Ternary alloy on the chain: how to share the energy among clusters

The infinite chain has a site at every integer x, and R is the distance between two sites. Each site holds an atom X, Y or Z. An X or Y has the energy −μ, and a pair of them has V, labelled by its symmetry class and species. Z has no energy.

class | R² | example | pairs per site
1 | 1 | 0 to 1 | 1
3 | 9 | 0 to 3 | 1

Bound the ground-state energy per site, E₀, for (V₁_XX, V₁_YY, V₁_XY, V₃_XX, V₃_YY, V₃_XY, μ_X, μ_Y) = (6, 6, 1, 1, −2, 2, 2, 3), (6, 6, 6, 6, −1, −3, 4, 6) and (20, 10, −13, −12, 18, 16, 16, 16).

With θ and P the fractions of sites and of ordered pairs that hold those species, the energy per site is E = V₁_XX P₁_XX + V₁_YY P₁_YY + 2V₁_XY P₁_XY + V₃_XX P₃_XX + V₃_YY P₃_YY + 2V₃_XY P₃_XY − μ_X θ_X − μ_Y θ_Y. If a cluster's energy ε averages to E over its symmetry images, then E₀ ≥ min ε. Equal shares divide each coefficient by the number of such terms in the cluster. Optimized shares, from a linear program, move weight between terms that are congruent under the lattice's symmetries. Consistent marginals also allow differences of congruent products that are not in H, which average to zero too. Every bound is checked exactly on all states. The clusters need not be nested, and a site's letter also stands for its value.

sites | cluster | terms in θ_X, θ_Y, P₁_XX, P₁_YY, P₁_XY, P₃_XX, P₃_YY, P₃_XY | states up to symmetry
4 | a at −1, b at 0, c at 1, d at 2 | 4, 4, 3, 3, 6, 1, 1, 2 | 45
5 | a at −1, b at 0, c at 1, d at 2, e at 3 | 5, 5, 4, 4, 8, 2, 2, 4 | 135
7 | a at −2, b at −1, c at 0, d at 1, e at 2, f at 3, g at 4 | 7, 7, 6, 6, 12, 4, 4, 8 | 1134

For (6, 6, 1, 1, −2, 2, 2, 3), take species Y where x ≡ 0, 3 mod 6; species X for 1, 5; otherwise species Z (6-site cell). Its moments (θ_X, θ_Y, P₁_XX, P₁_YY, P₁_XY, P₃_XX, P₃_YY, P₃_XY) are (1/3, 1/3, 0, 0, 1/6, 0, 1/3, 0), so E₀ ≤ −2. The table gives a lowest state of each cluster under equal shares, and its lower bounds. Gaps, in brackets, are relative to the ordering energy (a uniformly random configuration’s energy minus this one’s), 2/9 + 2 = 20/9. Consistent marginals gain nothing over optimized shares on these clusters.

sites | lowest state | equal | optimized
4 | YZXY | −11/3 (75%) | −2
5 | XYXZY | −5/2 (23%) | −2
7 | YZXYXZY | −53/21 (24%) | −2

So E₀ = −2. On 4 sites equal shares pick YZXY, which, averaged over the cluster's symmetries, gives ⟨bʸ⟩ = 0 but ⟨aʸ⟩ = 1 (aˣ is 1 if a holds X, and otherwise 0), although these are congruent.

For (6, 6, 6, 6, −1, −3, 4, 6), take species Y where x ≡ 0, 2 mod 6; species X for 3, 5; otherwise species Z (6-site cell). Its moments are (1/3, 1/3, 0, 0, 1/6, 0, 0, 1/3), so E₀ ≤ −10/3. Gaps, in brackets, are relative to the ordering energy, −7/9 + 10/3 = 23/9. Consistent marginals gain nothing over optimized shares on these clusters.

sites | lowest state | equal | optimized
4 | XZZY | −11/2 (85%) | −10/3
5 | XXZYY | −4 (26%) | −10/3
7 | YZXXZYY | −111/28 (25%) | −10/3

So E₀ = −10/3. On 4 sites equal shares pick XZZY, which gives ⟨bˣ⟩ = 0 but ⟨aˣ⟩ = 1/2.

For (20, 10, −13, −12, 18, 16, 16, 16), take species Y where x ≡ 0 mod 3; otherwise species X (3-site cell). Its moments are (2/3, 1/3, 1/3, 0, 1/3, 2/3, 1/3, 0), so E₀ ≤ −20. Gaps, in brackets, are relative to the ordering energy, −6 + 20 = 14. An entry “same” repeats the bound to its left.

sites | lowest state | equal | optimized | marginals
4 | XYYX | −100/3 (95%) | −184/9 (3.2%) | −20
5 | XZYXY | −253/10 (38%) | −20 | same
7 | XXYXXYX | −45/2 (18%) | −20 | same

So E₀ = −20. On 4 sites optimized shares still allow ZZXY (2/9), ZXXY (2/9), XZZX (1/9) and XXYX (4/9), which give ⟨aˣcʸ⟩ = 2/9 but ⟨aʸcˣ⟩ = 1/9.

The linear programs for the two largest clusters took 0.06 s on 5 sites and 0.7 s on 7 sites.